Seven quantum particles joined as a network of 9 bonds: bounds from springs

Seven distinguishable particles of mass 1 move in the two-dimensional continuum at zero total momentum. They are bonded along 12, 15, 23, 24, 25, 34, 45, 56, 57, and H = Σpᵢ²/2mᵢ + Σ_bonds v(r), with ħ = 1. Bound the ground-state energy E for v = −1/r and v = r⁴.

Bounds are rounded outwards (lower ones down, upper ones up), and the constants in their formulas in the safe direction. Percentages come from the printed numbers.

If the kinetic energy is at least Σap², with each p conjugate to its bond, then E is at least the sum of the lowest levels e(a) of ap² + v. The naive split divides each particle's 1/2m equally among its bonds. Any springs kr²/2 on the bonds give a split that wastes nothing: if their ground state has ⟨r²⟩ = D on a bond, then a = kD²/2 and p = Σₗ⟨rₗ·r⟩pₗ/⟨r²⟩ (optimized Hall–Post). In the tables D, a and e are rounded down in turn, and sums count each bond of a row. For k = 1 the normal modes' z = ω² solve (z − 1)(z⁵ − 17z⁴ + 106z³ − 296z² + 359z − 147) = 0, and are 0.830, 1, 1.74, 3.36, 4.92, 6.14, so Σω = ΣD ≈ 9.76.
bonds | naive a | D | a
12 | 1/4 + 1/8 = 3/8 | 1.07696 | 0.57992
15 | 1/4 + 1/10 = 7/20 | 1.05691 | 0.55852
23 | 1/8 + 1/4 = 3/8 | 1.07508 | 0.57789
24 | 1/8 + 1/6 = 7/24 | 0.96462 | 0.46524
25 | 1/8 + 1/10 = 9/40 | 0.91781 | 0.42118
34 | 1/4 + 1/6 = 5/12 | 1.09808 | 0.60288
45 | 1/6 + 1/10 = 4/15 | 0.99751 | 0.49751
56, 57 | 1/10 + 1/2 = 3/5 | 1.28736 | 0.82864

For v = −1/r, scaling gives e(a) = −1/a. The best springs obey k ∝ 1/D^(3/2), solved by iteration (0.06 s) and rounded.
bond | naive e | e at k = 1 | tuned k | D | a | e
12 | −2.667 | −1.725 | 0.72 | 1.2399 | 0.5534 | −1.808
15 | −2.858 | −1.791 | 0.72 | 1.2410 | 0.5544 | −1.804
23 | −2.667 | −1.731 | 0.71 | 1.2534 | 0.5577 | −1.794
24 | −3.429 | −2.150 | 0.94 | 1.0374 | 0.5058 | −1.978
25 | −4.445 | −2.375 | 1 | 0.9977 | 0.4977 | −2.010
34 | −2.400 | −1.659 | 0.68 | 1.2903 | 0.5660 | −1.767
45 | −3.750 | −2.011 | 0.87 | 1.0963 | 0.5228 | −1.913
56 (×2) | −1.667 | −1.207 | 0.27 | 2.3848 | 0.7677 | −1.303
Summing over bonds gives E ≥ −25.550 (naive), −15.856 (k = 1) and −15.680 (tuned k). Parabolas α + 1.02 kr²/2 that touch v lie above it, so envelope theory gives Σα + Σω ≤ −11.763 + 7.769 × √1.02, and E ≤ −3.916. A Gaussian with variances sD has ⟨H⟩ ≤ 1.9421/s − 9.7786/√s, so E ≤ −12.308 at s = 0.158. Write it as exp(−ρ²/4s). Any function of this hyperradius ρ sees at most −0.64737∇² − 31.704/ρ in 12 dimensions, the operator that reproduces those terms, so E ≤ −12.831.
Thus −15.680 ≤ E ≤ −12.831. Relative to the best upper bound, the three splits fall short by 99%, 24% and 22%, and the envelope misses by 69%. Tuning the springs closes 6% of the gap left at k = 1.

For v = r⁴, scaling gives e(a) ≥ 2.34482 a^(2/3). The best springs obey k ∝ D, solved by iteration (0.06 s) and rounded.
bond | naive e | e at k = 1 | tuned k | D | a | e
12 | 1.219 | 1.63062 | 0.89 | 1.15433 | 0.59295 | 1.65496
15 | 1.164 | 1.59026 | 0.87 | 1.13342 | 0.55881 | 1.59081
23 | 1.219 | 1.62682 | 0.89 | 1.14741 | 0.58586 | 1.64174
24 | 1.031 | 1.40786 | 0.81 | 1.05498 | 0.45075 | 1.37847
25 | 0.867 | 1.31751 | 0.78 | 1.00673 | 0.39526 | 1.26288
34 | 1.308 | 1.67338 | 0.9 | 1.16861 | 0.61454 | 1.69489
45 | 0.971 | 1.47223 | 0.84 | 1.08590 | 0.49525 | 1.46777
56 (×2) | 1.668 | 2.06864 | 1 | 1.29441 | 0.83774 | 2.08376
Summing over bonds gives E ≥ 11.115 (naive), 14.85596 (k = 1) and 14.85904 (tuned k). Parabolas α + 2.99 kr²/2 that touch v lie below it, so envelope theory gives Σα + Σω ≥ −3.980 + 9.227 × √2.99, and E ≥ 11.974. A Gaussian with variances sD has ⟨H⟩ ≤ 2.3068/s + 95.649 s², so E ≤ 15.090 at s = 0.229. Functions of its hyperradius see at most −0.76894∇² + 0.56934 ρ⁴ in 12 dimensions, so E ≤ 15.019.
Thus 14.85904 ≤ E ≤ 15.019. Relative to the best upper bound, the three splits fall short by 26%, 1.1% and 1.1%, and the envelope misses by 20%. Tuning the springs closes 2% of the gap left at k = 1.